Spectral gap of a quantum graph with 14 vertices and 14 wires

The wires are AD, BE, CD, CF of length 1; AC, FG of length 2; AB, FH, GI of length 3; BK, DL, GM, HJ, HN of length 4. The Hamiltonian is −d²/dx², with ψ continuous and outgoing slopes that add up to zero at each vertex, so λ₁ = 0. Bound the gap λ₂. Does deleting a wire raise it or lower it?

Bounds are rounded outwards (lower ones down, upper ones up). Percentages and ratios come from the printed bounds.

Cutting AB, BE, BK, CF, DL, FG, FH, GI, GM, HJ or HN disconnects the graph, so rearrangement compares it only with an interval of the same length 37 (Nicaise): λ₂ ≥ π²/1369 ≥ 0.00720.

From above, take ψ linear on each wire, with A = 4, B = 9, C = 2, D = 3, E = 9, F = −1, G = −2, H = −7, I = −2, J = −9, K = 11, L = 4, M = −2, N = −9.

wire | ℓ | ∫ψ′² | ∫ψ | ∫ψ²
AB | 3 | 25/3 | 39/2 | 133
AC | 2 | 2 | 6 | 56/3
AD | 1 | 1 | 7/2 | 37/3
BE | 1 | 0 | 9 | 81
BK | 4 | 1 | 40 | 1204/3
CD | 1 | 1 | 5/2 | 19/3
CF | 1 | 9 | 1/2 | 1
DL | 4 | 1/4 | 14 | 148/3
FG | 2 | 1/2 | −3 | 14/3
FH | 3 | 12 | −12 | 57
GI | 3 | 0 | −6 | 12
GM | 4 | 0 | −8 | 16
HJ | 4 | 1 | −32 | 772/3
HN | 4 | 1 | −32 | 772/3
all | 37 | 445/12 | 2 | 3922/3

With its mean removed, λ₂ ≤ (445/12)/(3922/3 − 2²/37) = 16465/580408 ≤ 0.02837.

On all such functions, ∫ψ′² − 0.027∫ψ² has the diagonal (1.779, 1.511, 2.464, 2.196, 0.991, 1.779, 1.002, 0.7343, 0.3063, 0.214, 0.214, 0.214, 0.214, 0.214) and the off-diagonals −1.0045 for ℓ = 1, −0.509 for ℓ = 2, −0.3468 for ℓ = 3 and −0.268 for ℓ = 4. Of its pivots 1.78, 1.44, 2.31, 0.865, 0.255, 0.889, 0.711, 0.543, 0.120, 0.063, −0.130, 0.331, 0.082, 0.016, one is negative, so these functions' gap exceeds 0.027. The rest of a general ψ vanishes at the vertices, adds its energy without a cross term, and costs at least π²/16. By Cauchy–Schwarz, 1/λ₂ ≤ 1/0.027 + 16/π², so λ₂ ≥ 0.02586. Dividing the wires into equal elements, the same two arguments give:

length | nodes | lower | upper | width/upper | time
1 | 37 | 0.027129 | 0.027205 | 0.28% | 2 ms
1/2 | 74 | 0.027139 | 0.027159 | 0.074% | 6 ms
1/4 | 148 | 0.0271419 | 0.0271467 | 0.018% | 10 ms
1/8 | 296 | 0.0271425 | 0.0271438 | 0.0048% | 60 ms

On a wire of length ℓ, a solution of energy k² is fixed by its end values, which allows an exact count. The number of levels below k² is Σ⌊kℓ/π⌋ plus the number of negative Gaussian pivots of the vertex matrix with diagonal Σ cot kℓ and off-diagonals −1/sin kℓ.

Here every kℓ is below π, so only the pivots count.

k | pivots, A to N | count
0.16475 | 10.8, 8.75, 14.0, 5.24, 1.54, 5.37, 4.29, 3.27, 0.712, 0.350, −0.927, 1.89, 0.448, 2.5×10⁻⁵ | 1
0.16476 | 10.8, 8.75, 14.0, 5.24, 1.54, 5.37, 4.29, 3.27, 0.712, 0.350, −0.928, 1.89, 0.447, −0.00033 | 2

The count alone gives 0.0271425 ≤ λ₂ ≤ 0.0271459, and its lower bound is 3.8 times the first one. The elements' best upper bound is sharper, so in all 0.0271425 ≤ λ₂ ≤ 0.0271438.

Deleting a wire removes both a connection and some length. The same count is repeated for each wire that lies on a loop.

deleted | trial ψ at its vertices | new λ₂ ≥ | new λ₂ ≤ | change of midpoint
AC | 4, 2 | 0.023985 | 0.023986 | −12%
AD | 4, 3 | 0.024636 | 0.024637 | −9.2%
CD | 2, 3 | 0.022151 | 0.022152 | −18%

Among these, the largest fall is 18%, for CD.